The Hartree–Fock weight in HCCI, from energy moments

HCCI is linear, in the order H–C–C′–I along z. It has C–H = 1.07 Å, C–C′ = 1.21 Å and C′–I = 2.01 Å. Ĥ is the Coulomb Hamiltonian of 10 electrons (28 more are frozen) in 8 orbitals: 9σ² 3π⁴ 4π⁴ of Hartree–Fock (RHF) in def2-TZVP (whose core potential replaces a further 28 electrons, not counted in the labels), and the span of their 3 most occupied MP2 natural virtuals. Its rounded integrals define a finite-basis problem, not the continuum one. Energies are in mEh, with totals counted from E(RHF) = −372.921 Eh. The Fock levels are 9σ −579, 3π −461, 4π −366, 10σ 202 and 5π 280. Percentages are uncertified weights of vectors in excitations i → a of the RHF determinant (only the largest are listed).

ψ is the lowest of 326 ¹A₁ states (in C₂v), with energy E₀. Bound w = |⟨Φ|ψ⟩|², for the RHF determinant Φ, from its Lanczos coefficients a_k (diagonal) and b_k, which encode its energy moments, and a sharp floor under the second level. Bounds are rounded outwards. Widths are taken from the printed bounds; other table entries, intermediate steps and diagnostics use unrounded values.

As exceptions, (V/D)², the share of the variance and the share of the slack come from the printed numbers.

The second ¹A₁ level (73% 4π → 5π), rounded down, is β = 258. A verified Cholesky factorization of Ĥ − β plus a rank-one term proves that only ψ lies below it (this step needs the whole matrix, and is not timed below). So w is Φ's whole weight below 258. These are the heaviest excitations in ψ, each with the norm V and mean energy D of its part of ĤΦ, and the first-order weight (V/D)² (all uncertified):
excitation | coupling V | energy D | (V/D)² | weight in ψ
3π 4π → 5π² | 167 | 1269 | 0.017 | 0.022
3π² → 5π² | 174 | 1231 | 0.020 | 0.017
4π² → 5π² | 124 | 1130 | 0.012 | 0.013
9σ² → 10σ² | 106 | 1006 | 0.011 | 0.0082
9σ 3π → 10σ 5π | 119 | 1237 | 0.0093 | 0.0063

Their V² make up 97% of the variance, b₁² = 318.73². With a₁ = 0, Cantelli's inequality gives w ≥ 258²/(258² + 318.73²) ≈ 0.395. Next, a₂ = 1230.53, so the Ritz values are 615.265 ∓ √(615.265² + 318.73²) = −77.66 and 1308.19. As E₀ is below the first, averaging (Ĥ − 1308.19)² in Φ gives w ≤ (318.73² + 1308.19²)/1385.85² ≈ 0.944 (Gauss). For the other side, the pivots of the Lanczos matrix minus β start from d₁ = −258, with d₂ = 1230.53 − 258 + 318.73²/258 = 1366.3. Closing the chain with a* = β + b₂²/d₂ = 258 + 457.76²/1366.3 = 411.4 makes β an eigenvalue, with the levels −108.5, 258 and 1492.4 (Gauss–Radau) and the lowest eigenvector (1, −0.3405, 0.2998). No spectrum with these moments has less weight below β (Chebyshev–Markov–Stieltjes), so w ≥ 1/(1 + 0.3405² + 0.2998²) ≈ 0.829.

Repeating this for 8 steps (1 ms to find a_k and b_k), the lowest levels also enclose E₀ (Lehmann, Ritz). The last column uses the uncertified w = 0.92682:
k | a_k | b_k | d_k | a* | E₀ ≥ | E₀ ≤ | w ≥ | w ≤ | width/(1 − w)
1 | 0 | 319 | −258 | −136 | −393.8 | 0 | 0.395 | 1 | 8.3
2 | 1231 | 458 | 1366 | 411 | −108.6 | −77.6 | 0.829 | 0.944 | 1.6
3 | 1914 | 701 | 1503 | 585 | −88.1 | −83.9 | 0.911 | 0.932 | 0.29
4 | 1809 | 988 | 1224 | 1056 | −86.2 | −85.0 | 0.9218 | 0.9288 | 0.096
5 | 2937 | 1593 | 1881 | 1608 | −85.67 | −85.25 | 0.9247 | 0.9277 | 0.041
6 | 3797 | 1599 | 2190 | 1426 | −85.49 | −85.35 | 0.9260 | 0.9272 | 0.016
7 | 3103 | 1185 | 1677 | 1095 | −85.427 | −85.386 | 0.92654 | 0.92693 | 0.0053
8 | 2728 | 934 | 1633 | 792 | −85.4055 | −85.3970 | 0.926754 | 0.926845 | 0.0012

At k = 3, 75% of the slack is in the lower bound, whose spectrum puts 0.029 at 258. The true second level has no weight, and the heaviest excited levels have 0.011 at 978 (48% 9σ 4π → 10σ 5π), 0.0067 at 1055 (33% 3π² → 5π²) and 0.016 at 1252 (33% 9σ 3π → 10σ 5π), uncertified. Lowering β to 86 or −17 would leave w ≥ 0.869 or 0.668. Knowing E₀ = −85.40 would give Eckart's w ≥ 258/343.40 ≈ 0.751, and Gordon's w ≤ 1/(1 + (85.40/318.73)²) ≈ 0.934, and then [0.912, 0.929] at k = 2, [0.9246, 0.9272] at k = 3 and [0.92623, 0.92693] at k = 4.

Varying C–C′, with new orbitals each time:
C–C′ | b₁ | a₂ | b₂ | β | w ≥ (Cantelli) | w at k = 2 | w later | heaviest excitation
1.10 Å | 312 | 1326 | 453 | 330 | 0.527 | [0.878, 0.953] | [0.9372, 0.9413] at k = 4 | 2.1% 3π² → 5π²
1.21 Å | 319 | 1231 | 458 | 258 | 0.395 | [0.829, 0.944] | [0.9247, 0.9277] at k = 5 | 2.2% 3π 4π → 5π²
1.40 Å | 328 | 1105 | 477 | 159 | 0.190 | [0.702, 0.930] | [0.8943, 0.8988] at k = 6 | 4.4% 4π² → 5π²
1.60 Å | 370 | 1276 | 661 | 81 | 0.045 | [0.450, 0.933] | [0.8577, 0.8625] at k = 8 | 8.5% 4π² → 5π²
1.90 Å | 426 | 1203 | 700 | −25 | none | [0.148, 0.909] | [0.7484, 0.7510] at k = 11 | 16% 4π² → 5π²

So w falls at each step from 1.10 Å to 1.90 Å.